Weighted cluster bounds for the ionic Hubbard model on a chain with triangles and three sites per cell at n = 4/3

Spin-½ electrons move on an infinite one-dimensional lattice with sites A, B and C in each cell. Each cell's bonds, with the far end's cell offset in brackets, are of three types:
  α: A–B, B–A(1)
  β: A–C
  γ: B–B(1)
Coordination numbers are 3 for A, 4 for B, and 1 for C.

  H = −Σ_bonds t T_ij + Σ_sites [U d_i + ε n_i],

with T_ij = Σ_σ (c†_iσ c_jσ + h.c.), n_i = n_i↑ + n_i↓ and d_i = n_i↑ n_i↓. Here t = 1 and U = 8; ε = −2 on A; ε = 2 on B and C. There are n = 4/3 electrons per site, or 4 per cell, and e is the ground-state energy per site. How well do clusters of 2 to 8 sites, and stars, bound e from below?

Bounds are rounded outwards (lower ones down, upper ones up), and levels are rounded down unless marked “about”. Unless stated otherwise, gaps and percentages come from the printed numbers.

Single bonds. Sharing each site's terms equally among its bonds writes H − μ Σ n_i, with μ = 8.5, as a sum of two-site operators h.
  α, 2 per cell (1 = A, 2 = B): h = −T_12 + (8/3) d_1 + 2 d_2 − 3.5 n_1 − 1.625 n_2. With N = 0 to 4 electrons the lowest levels are 0, −2.5625 − 0.0625√481 ≥ −3.9333, −6.4530, −6.5226 and −67/12.
  β, 1 per cell (1 = A, 2 = C): h = −T_12 + (8/3) d_1 + 8 d_2 − 3.5 n_1 − 6.5 n_2. The levels are 0, −5 − 0.5√13 ≥ −6.8028, −10.6686, −29/3 − (1/6)√85 ≥ −11.2033 and −28/3.
  γ, 1 per cell (1 = B, 2 = B): h = −T_12 + 2(d_1 + d_2) − 1.625(n_1 + n_2). The levels are 0, −2.625, −2.25 − √5 ≥ −4.4861, −3.875 and −2.5.
A cell has ⟨Σ n_i⟩ = 4, so e ≥ [2 × (−6.5226) − 11.2033 − 4.4861 + 8.5 × 4]/3 ≥ 1.7551.

Stars. Give each site its own terms, with μ = 8, and half of each of its bonds. Its neighbours then enter through a single orbital 2, with hopping ½√(Σt²).
  A: Σt² = 3 × 1², so h = −√0.75 T_12 + 8 d_1 − 10 n_1, with lowest levels 0, −5 − 0.5√103 ≥ −10.0745, −12.6037, −11 − 0.5√7 ≥ −12.3229 and −12 for N = 0 to 4.
  B: Σt² = 4 × 1², so h = −T_12 + 8 d_1 − 6 n_1, with lowest levels 0, −3 − √10 ≥ −6.1623, −6.9624, −5 − √2 ≥ −6.4143 and −4 for N = 0 to 4.
  C: Σt² = 1², so h = −0.5 T_12 + 8 d_1 − 6 n_1, with lowest levels 0, −3 − 0.5√37 ≥ −6.0414, −6.2971, −5 − 0.5√5 ≥ −6.1181 and −4 for N = 0 to 4.
So e ≥ [−12.6037 − 6.9624 − 6.2971 + 8 × 4]/3 = 2.0456.

Upper bounds come from trial states. Uncorrelated sites, filled at random so as to minimize just the on-site terms, have energy 8/3. A Hartree–Fock state (local spins up to 0.48, a net spin of 0.15 per site) gives e ≤ 2.3964. Matrix-product states of bond dimension 16, 40 and 100 give e ≤ 2.3769, 2.3762 and 2.3761. A gap is the distance from a lower bound to 2.3761, relative to the energy 8/3 − 2.3761 ≈ 0.2906 gained over the uncorrelated sites.

Anderson's clusters. Averaging a ground state over the lattice's symmetries keeps its energy and gives equivalent terms equal means. So if a cluster operator h has the same total coefficient, for each type of term, as one cell of H − μ Σ n_i, then 3e − 4μ = ⟨h⟩, which is at least the lowest level λ of h over all sectors of particle number and Sᶻ. Each bound has its own best μ, and a cluster's means refer to a mixture of the lowest states of h with the right density. Several clusters (I, II, …) may share h, and then their λ add. In equal sharing, each of them counts once for every symmetric copy that it has per cell. The table gives the lower bound on e when each total is shared equally, and when the shares are optimized. Sites are named by position, so B1 is site B of cell 1.
row | sites | shape | bonds | largest sector | equal weights | optimized | gap | seconds
(a) | B0 A1 B1; A0 B0 C0 | triangle; path | 2α 1γ; 1α 1β | 9 | 2.0134 | 2.2388 | 47% | 0.1
(b) | B0 A1 B1 C1 | triangle, one dangling site | 2α 1β 1γ | 36 | 2.2679 | 2.2679 | 37% | <0.1
(c) | A0 B0 A1 B1 C1 | triangle, two dangling sites | 3α 1β 1γ | 100 | 2.2040 | 2.2679 | 37% | 0.2
(d) | B0 A1 B1 C1 A2 B2 | two triangles, one dangling site | 4α 1β 2γ | 400 | 2.2949 | 2.3349 | 14% | 0.7
(e) | B0 A1 B1 C1 A2 B2 C2 | two triangles, two dangling sites | 4α 2β 2γ | 1225 | 2.3279 | 2.3450 | 11% | 0.6
(f) | B0 A1 B1 A2 B2 C2 A3 B3 | three triangles, one dangling site | 6α 1β 3γ | 4900 | 2.3059 | 2.3554 | 7.1% | 8
With equal weights (c) and (f) each lose to some smaller cluster. Optimized, (d) with 6 sites beats every equal-weight row.

Number the sites as listed, from 1. Row (a) has bonds α 12 23, γ 13 in I and α 12, β 13 in II. Its optimized weights, at μ = 7.02, round to
  h on I = −2(T_12 + T_23)/2 − T_13 + 7.01 d_2 + 8(d_1 + d_3)/2 − 7.54 n_2 − 5.02(n_1 + n_3)/2.
  h on II = −T_13 + 0.99 d_1 + 8 d_3 − 1.48 n_1 − 5.02 n_3.
With 0, 1, 2, … electrons the lowest levels are about 0.00, −7.99, −12.51, −14.099, −14.106, −12.60, −10.11 on I; 0.00, −5.28, −7.261, −7.261, −7.261, −7.258, −4.01 on II. The proved minima give e ≥ [−14.1062 − 7.2611 + 7.02 × 4]/3 ≥ 2.2375. A separate certificate, not shown, has less rounded coefficients, and its own minima over all particle numbers give 2.2388.

Row (c) has bonds α 12 23 34, β 35, γ 24. Its optimized weights, at μ = 9.72, round to
  h = −T_23 − T_34 − T_35 − T_24 + 8 d_3 + 4 d_2 + 4 d_4 + 8 d_5 − 11.72 n_3 − 3.86 n_2 − 3.86 n_4 − 7.72 n_5.
The levels are about 0.00, −12.21, −20.46, −26.24, −29.74, −32.076, −32.076, −32.076, −32.076, −31.46, −30.32. The proved minimum gives e ≥ [−32.0762 + 9.72 × 4]/3 ≥ 2.2679.

Row (d) has bonds α 12 23 35 56, β 24, γ 13 36. Its optimized weights, at μ = 8.27, round to
  h = −0.6 T_12 − 0.95 T_23 − 0.32 T_35 − 0.13 T_56 − T_24 − 0.6 T_13 − 0.4 T_36 + 7.37 d_2 + 0.63 d_5 + 1.36 d_1 + 5.99 d_3 + 0.65 d_6 + 8 d_4 − 9.38 n_2 − 0.89 n_5 − 1.34 n_1 − 4.26 n_3 − 0.67 n_6 − 6.27 n_4.
The levels are about 0.00, −9.88, −16.59, −21.23, −23.29, −24.35, −25.31, −25.86, −26.075, −26.072, −25.79, −23.89, −21.62. The proved minimum gives e ≥ [−26.0753 + 8.27 × 4]/3 = 2.3349.

Row (e) has bonds α 12 23 35 56, β 24 57, γ 13 36. In its certificate, at μ = 8.32, h is the sum over rows of the coefficient times the average of the operators.
operators | equal share | mean at equal shares (uncertified) | optimized coefficient, rounded
T_ij on α bonds, total −2:
  T_12, T_56 | 1/2 | 0.29 | −0.74
  T_23, T_35 | 1/2 | 0.23 | −1.26
d_i on B, total 8:
  d_1, d_6 | 2/3 | 0.08 | 2.07
  d_3 | 1/3 | 0.11 | 5.93
n_i on B, total −6.32:
  n_1, n_6 | 2/3 | 1.06 | −2.09
  n_3 | 1/3 | 1.05 | −4.23
The terms that leave no choice add −(T_24 + T_57)/2 − (T_13 + T_36)/2 + 8(d_2 + d_5)/2 + 8(d_4 + d_7)/2 − 10.32(n_2 + n_5)/2 − 6.32(n_4 + n_7)/2.
The levels are about 0.00, −5.86, −11.30, −15.64, −19.03, −22.09, −23.82, −24.94, −25.71, −26.245, −26.243, −25.98, −25.03, −24.05, −21.92. The proved minimum gives e ≥ [−26.2450 + 8.32 × 4]/3 = 2.3450. Equal weights let ⟨T_12⟩ exceed ⟨T_23⟩ by 0.06, and the optimum brings both to about 0.27.

Reweighting (e) gains 0.0171, or 35% of its gap at equal weights. By the unrounded bounds of separate runs, reweighting only d_i gives 5% of that gain, only T_ij gives 3% and only n_i gives under 1%. Reweighting all but d_i gives 3%, all but T_ij gives 46% and all but n_i gives 12%.

The gap 0.0311 of (e) splits among the terms of H by the difference of their uncertified means:
term | coefficient per site | mean in the bound | in the best trial state | part of the gap
T_ij on α bonds | −2/3 | 0.2674 | 0.2897 | −0.0149
T_ij on β bonds | −1/3 | 0.4691 | 0.4419 | 0.0091
T_ij on γ bonds | −1/3 | 0.7322 | 0.5280 | 0.0681
d_i on A | 8/3 | 0.8797 | 0.8866 | 0.0184
d_i on B | 8/3 | 0.0994 | 0.0888 | −0.0283
d_i on C | 8/3 | 0.0565 | 0.0521 | −0.0117
n_i on A | −2/3 | 1.8784 | 1.8856 | −0.0048
n_i on B | 2/3 | 1.0670 | 1.0631 | −0.0026
n_i on C | 2/3 | 1.0546 | 1.0514 | −0.0021
These approximate parts add up to 0.0312.

Result: 2.3554 ≤ e ≤ 2.3761, a gap of 7.1%. The lower bound comes from row (f), by a separate certificate that is not shown. The best mean-field energy found, 2.3964, is too high by 0.0203 to 0.0410.